Exactly solvable pieces for the spin-1/2 Heisenberg model on a partly diamond-decorated Shastry–Sutherland lattice, J = (1, 1, 1/3)

Spins 1/2 sit on the infinite Shastry–Sutherland lattice with each bond of one kind replaced by a bonded pair of sites, each joined to both its ends. Its 2D cell has eight sites (A1 to A4, B1 to B4), and A2(0,1) is A2 shifted by (0,1) cells. Each cell's 18 bonds form three symmetry classes:
class 1, J₁ = 1: A1–A2, A1–A2(0,1), A1–A3, A1–A3(−1,0), A2–A4, A2–A4(−1,0), A3–A4, A3–A4(0,1) (original bonds, making a connected net)
class 2, J₂ = 1: A1–B3, A1–B4, A2–B1, A2–B2, A3–B1, A3–B2, A4–B3(1,−1), A4–B4(1,−1) (making squares)
class 3, J₃ = 1/3: B1–B2, B3–B4 (making dimers)
H = Σ J Sᵢ·Sⱼ counts each bond once, with ħ = 1. Bound the ground-state energy per site, e.

Decimal bounds are rounded outwards (lower ones down, upper ones up). Gaps and percentages come from the printed numbers.

Let cₖ be the mean of ⟨S·S⟩ over class k. The classes have 1, 1 and 1/4 bonds per site, so e = c₁ + c₂ + (1/12)c₃. An operator inequality on a small piece, averaged over its symmetry copies, constrains c₁, c₂ and c₃ in any state. Minimizing e under such constraints gives a lower bound. A piece's sites are numbered as listed, and a sum of spins shares its letter with its quantum number.

Single bonds allow −3/4 ≤ c₁, c₂, c₃ ≤ 1/4, so e ≥ −25/16, with the optimum c = (−3/4, −3/4, −3/4).

Stars.
(a) On the three-arm star {B1, A2, A3, B2}, K = S₂+S₃+S₄ and T = S₁+K give S₁·K = (1/2)T(T+1) − (1/2)K(K+1) − 3/8, with minimum −5/4 at (K, T) = (3/2, 1) (next −3/4 at (1/2, 0), then 1/4 at (1/2, 1)). Its bonds 1–2, 1–3 (class 2) and 1–4 (class 3) give 2c₂ + c₃ ≥ −5/4, which the last optimum's −9/4 violates.
(b) On the four-arm star {A1, A2, A3, B3, B4}, K = S₂+S₃+S₄+S₅ and T = S₁+K give S₁·K = (1/2)T(T+1) − (1/2)K(K+1) − 3/8, with minimum −3/2 at (K, T) = (2, 3/2) (next −1 at (1, 1/2), then 0 at (0, 1/2)). Its bonds 1–2, 1–3 (class 1) and 1–4, 1–5 (class 2) give 2c₁ + 2c₂ ≥ −3/2, which the last optimum's −3 violates.
(c) On the six-arm star {A1, A2, A3, B3, B4, A2(0,1), A3(−1,0)}, K = S₂+…+S₇ and T = S₁+K give S₁·K = (1/2)T(T+1) − (1/2)K(K+1) − 3/8, with minimum −2 at (K, T) = (3, 5/2) (next −3/2 at (2, 3/2), then −1 at (1, 1/2)). Its bonds 1–2, 1–3, 1–6, 1–7 (class 1) and 1–4, 1–5 (class 2) give 4c₁ + 2c₂ ≥ −2, which the last optimum's −9/2 violates.
By (a), (b) and (c), e = (1/12)(2c₂ + c₃) + (1/3)(2c₁ + 2c₂) + (1/12)(4c₁ + 2c₂) ≥ −5/48 − 1/2 − 1/6 = −37/48, now at c = (−1/4, −1/2, −1/4).

Simplices.
(d) On the triangle {A3, B1, B2}, T = S₁+S₂+S₃ gives S₁·S₂ + S₁·S₃ + S₂·S₃ = (1/2)T(T+1) − 9/8, with minimum −3/4 at T = 1/2 (next 3/4 at 3/2). Its bonds 1–2, 1–3 (class 2) and 2–3 (class 3) give 2c₂ + c₃ ≥ −3/4, which the last optimum's −5/4 violates.
By (b), (c) and (d), e = (1/3)(2c₁ + 2c₂) + (1/12)(4c₁ + 2c₂) + (1/12)(2c₂ + c₃) ≥ −1/2 − 1/6 − 1/16 = −35/48, now at c = (−1/4, −1/2, 1/4).

Complete multipartite pieces.
(e) On the complete bipartite graph of 2 + 4 sites {A1, A4(−1,1), B3, B4, A2(0,1), A3(−1,0)}, K = S₁+S₂, L = S₃+S₄+S₅+S₆ and T = K+L give K·L = (1/2)T(T+1) − (1/2)L(L+1) − (1/2)K(K+1), with minimum −3 at (K, L, T) = (1, 2, 1) (next −2 at (1, 1, 0)). Its bonds 1–5, 1–6, 2–5, 2–6 (class 1) and 1–3, 1–4, 2–3, 2–4 (class 2) give 4c₁ + 4c₂ ≥ −3, which the last optimum's −3 just meets.
They gain nothing, as c = (−1/4, −1/2, 1/4) still satisfies all 5 inequalities kept for these pieces. The others aren't listed here.

Pieces with weighted inner bonds gain nothing, as c = (−1/4, −1/2, 1/4) still satisfies all 14 inequalities kept for these pieces, which aren't listed here.

Trial states give upper bounds.
Put A2, A3, B3 and B4 down and A1, A4, B1 and B2 up in every cell. Then 8 of 8, 8 of 8 and 0 of 2 bonds are antiparallel, so c = (−1/4, −1/4, 1/4) and e ≤ −23/48 < −0.4791.
On each antiparallel bond, with i up and j down, now apply exp(−2iθ SˣᵢSʸⱼ), and write s = sin θ, u = cos θ. These gates commute, and a partner of spin S shortens a site's mean spin by u^(2S). Summing 2S over a site's partners gives m = 6 (A1, A2, A3, A4) and 2 (B1, B2, B3, B4). With g = uᵐ⁻¹, a gated bond's ⟨S·S⟩ is multiplied by gᵢgⱼ + s(gᵢ + gⱼ), and any other's by u^(2S) for each partner that its ends don't share:
  c₁ = −(1/4)u¹⁰ − (1/2)su⁵
  c₂ = −(1/4)u⁶ − (1/4)su − (1/4)su⁵
  c₃ = 1/4
At s = 0.21, c ≈ (−0.2933, −0.3166, 0.25) and e ≤ −0.5890.
Or isolate the braced squares {A1, A4(−1,1), B3, B4} and {A2, A3, B1, B2}, repeated in every cell. Rotation-averaged ground states make all other bonds vanish. On {A1, A4(−1,1), B3, B4}, K = S₁+S₂, L = S₃+S₄ and T = K+L give K·L + (1/3)S₃·S₄ = (1/2)T(T+1) − (1/3)L(L+1) − (1/2)K(K+1) − 1/4, with minimum −23/12 at (K, L, T) = (1, 1, 0). So e ≤ (−2 × 23/12)/8 = −23/48 < −0.4791.

Each row keeps the pieces above it, except in the last column. Gaps run from the exact fractions above to the −0.5890 of the gated state, relative to its magnitude.
pieces added | inequalities kept for these pieces (the strongest for each left side) | e ≥ | gap | e ≥ from these and single bonds
single bonds | 6 | −1.5625 | 165% | −1.5625
stars | 8 | −0.7709 | 31% | −0.7709
simplices | 1 | −0.7292 | 24% | −1.2292
complete multipartite pieces | 5 | −0.7292 | 24% | −0.8125
pieces with weighted inner bonds | 14 | −0.7292 | 24% | −0.7292
The last column also rests on:
  4c₁ + 4c₂ + c₃ ≥ −11/4, from weights 2 (1–2, 1–3, 1–4, 1–5) and 1 (4–5) on the 5-site piece {A1, A2, A3, B3, B4}
  for simplices, e = c₁ + (5/12)(−c₃) + (1/2)(2c₂ + c₃) ≥ −3/4 − 5/48 − 3/8 = −59/48
  for complete multipartite pieces, e = (1/12)c₃ + (1/4)(4c₁ + 4c₂) ≥ −1/16 − 3/4 = −13/16
  for pieces with weighted inner bonds, e = (1/6)(−c₃) + (1/4)(4c₁ + 4c₂ + c₃) ≥ −1/24 − 11/16 = −35/48
Of the inequalities kept in all rows together, 22 aren't printed above, as no bound in the table needs them.

So −0.7292 ≤ e ≤ −0.5890. The gated state leaves slack 0.2802 in (b), 0.1936 in (c) and 0.3668 in (d). Multiplied by 1/3, 1/12 and 1/12, that is 67%, 12% and 22% of the gap of 0.1402 (101% in all, owing to rounding). With e ≤ −0.5890, single bonds and the lettered inequalities force −0.461 ≤ c₁ ≤ −0.109; −0.500 ≤ c₂ ≤ −0.079; c₃ ≥ −0.591.

Varying J₂ alone also uses:
  4c₁ ≥ −3/2, from equal weights on the four-arm star {A1, A2, A3, A2(0,1), A3(−1,0)}
  8c₁ + 4c₂ + c₃ ≥ −15/4, from weights 2 (1–2, 1–3, 1–4, 1–5, 1–6, 1–7) and 1 (6–7) on the 7-site piece {A1, A2, A3, A2(0,1), A3(−1,0), B3, B4}
The bound is then a broken line:
J₂ | optimal c | e ≥
0 to 1/3 | (−3/8, 0, −3/4) | −7/16
1/3 to 1/2 | (−3/8, −1/4, 1/4) | −17/48 − (1/4)J₂
1/2 to 2 | (−1/4, −1/2, 1/4) | −11/48 − (1/2)J₂